Is there a gap in a qutrit chain with the moves 01 ↔ 02 and 20 ↔ 21?

Each site of an infinite chain has the states |0⟩, |1⟩, |2⟩, and H = Σhᵢ, where hᵢ acts on 2 consecutive sites as P₁ + P₂ + P₃, with orthogonal projectors on
P₁: |01⟩ − |02⟩
P₂: 2|20⟩ − |21⟩
P₃: |11⟩
Bound Δ, the infimum of the positive spectrum over all finite defects and domain walls between zero-energy states.

All bounds are rounded outwards (lower ones down, upper ones up). The percentage width comes from the printed bounds.

Up to period 3, the repeating patterns on which no term acts are 0 and 2.

Upper bounds. H maps a finite defect in such patterns only to other shapes and positions of it, and any positive level among these is at least Δ. A search of hundreds of defects for low levels gave these examples:
- …000 222… and …000 1 222… form a closed class, which stays in place. On it 2H = [[1,−1], [−1,1]]. Here there is 1 zero mode, and the next level is 1.
- …000 1 000…, …000 2 000…, …000 21 000… and …000 11 000… form a closed class, which stays in place. On it 10H = [[5,−5,0,0], [−5,13,−4,0], [0,−4,7,−5], [0,0,−5,15]]. Here the lowest level is at most 0.1494, a root of 5x⁴ − 20x³ + 25x² − 10x + 1.
- …222 0 222…, …222 1 222…, …222 01 222… and …222 11 222… form a closed class, which stays in place. On it 10H = [[13,−4,−5,0], [−4,2,0,0], [−5,0,13,−4], [0,0,−4,12]]. Here the lowest level is at most 0.0448506, a root of 25x⁴ − 100x³ + 125x² − 50x + 2.

On 3 sites, h₁+h₂ splits the strings on which it acts into connected classes:
001 002 (and 5 more with this spectrum): [[1,−1], [−1,1]]/2, eigenvalues 0, 1
010 011 020 021: [[5,0,−5,0], [0,15,0,−5], [−5,0,13,−4], [0,−5,−4,7]]/10, characteristic polynomial 5x⁴ − 20x³ + 25x² − 10x + 1, eigenvalues 0.149, 0.474, 1.53, 1.85
110 (and 1 more with this spectrum): 1
111: 2
201 202 211 212: [[13,−5,−4,0], [−5,13,0,−4], [−4,0,12,0], [0,−4,0,2]]/10, characteristic polynomial 25x⁴ − 100x³ + 125x² − 50x + 2, eigenvalues 0.0449, 0.704, 1.30, 1.96

Lower bounds. Let εₘ be the least nonzero level of m consecutive terms with open ends. Terms more than 1 apart commute, so their products are ≥ 0, and ‖h‖ ≤ 1. Squaring the block and adding its translates, as Knabe did, then gives Δ ≥ (mεₘ − 1)/(m − 1), which no length below makes positive. More flexibly, a semidefinite program makes Σᵢⱼhᵢhⱼ/(m − |i − j|) − γΣhᵢ/m + Y⊗1 − 1⊗Y ≥ 0 on the block, where Y acts on the excited states of m − 1 terms, within each class of strings that they connect. Over all translates Y cancels and only distant products are missing, so H² ≥ γH and Δ ≥ γ.
m | largest matrix | εₘ ≥ | in the class of | unknowns in Y | γ | seconds
2 | 4 | 0.0448 | 201 | 3 | fails (≈ −0.68) | 0.01
3 | 8 | 0.0448 | 1201 | 29 | 0.0392 | 0.09
4 | 16 | 0.0448 | 01201 | 165 | 0.0448504 | 0.2
5 | 32 | 0.0448 | 001201 | – | not run | 0.09
6 | 64 | 0.0448 | 0001201 | – | not run | 0.2
7 | 128 | 0.0448 | 00001201 | – | not run | 0.6
8 | 256 | 0.0448 | 000001201 | – | not run | 2

What mattered at m = 4. Each version of that inequality is limited by a worst block state (uncertified), whose products at distance 0, 1, … add up to about the best γ, in units of its energy. With Y = 0 it has 14, 29, 36, 21% of its energy on successive terms (averaged over degenerate states), whereas Y forces equal shares.
version | % of its energy in the leading parts of h | products by distance | γ
Y = 0 | P₂: 50, P₁: 43, P₃: 7 | 1.000, −1.274, ≈0, ≈0 | none
no products beyond distance 1 | P₁: 48, P₂: 33, P₃: 19 | 1.000, −1.117 | none
full | P₂: 50, P₁: 43, P₃: 7 | 1.0000, −0.9551, ≈0, ≈0 | 0.0448504

So 0.0448504 ≤ Δ ≤ 0.0448506, a width of under 0.001% of the upper bound.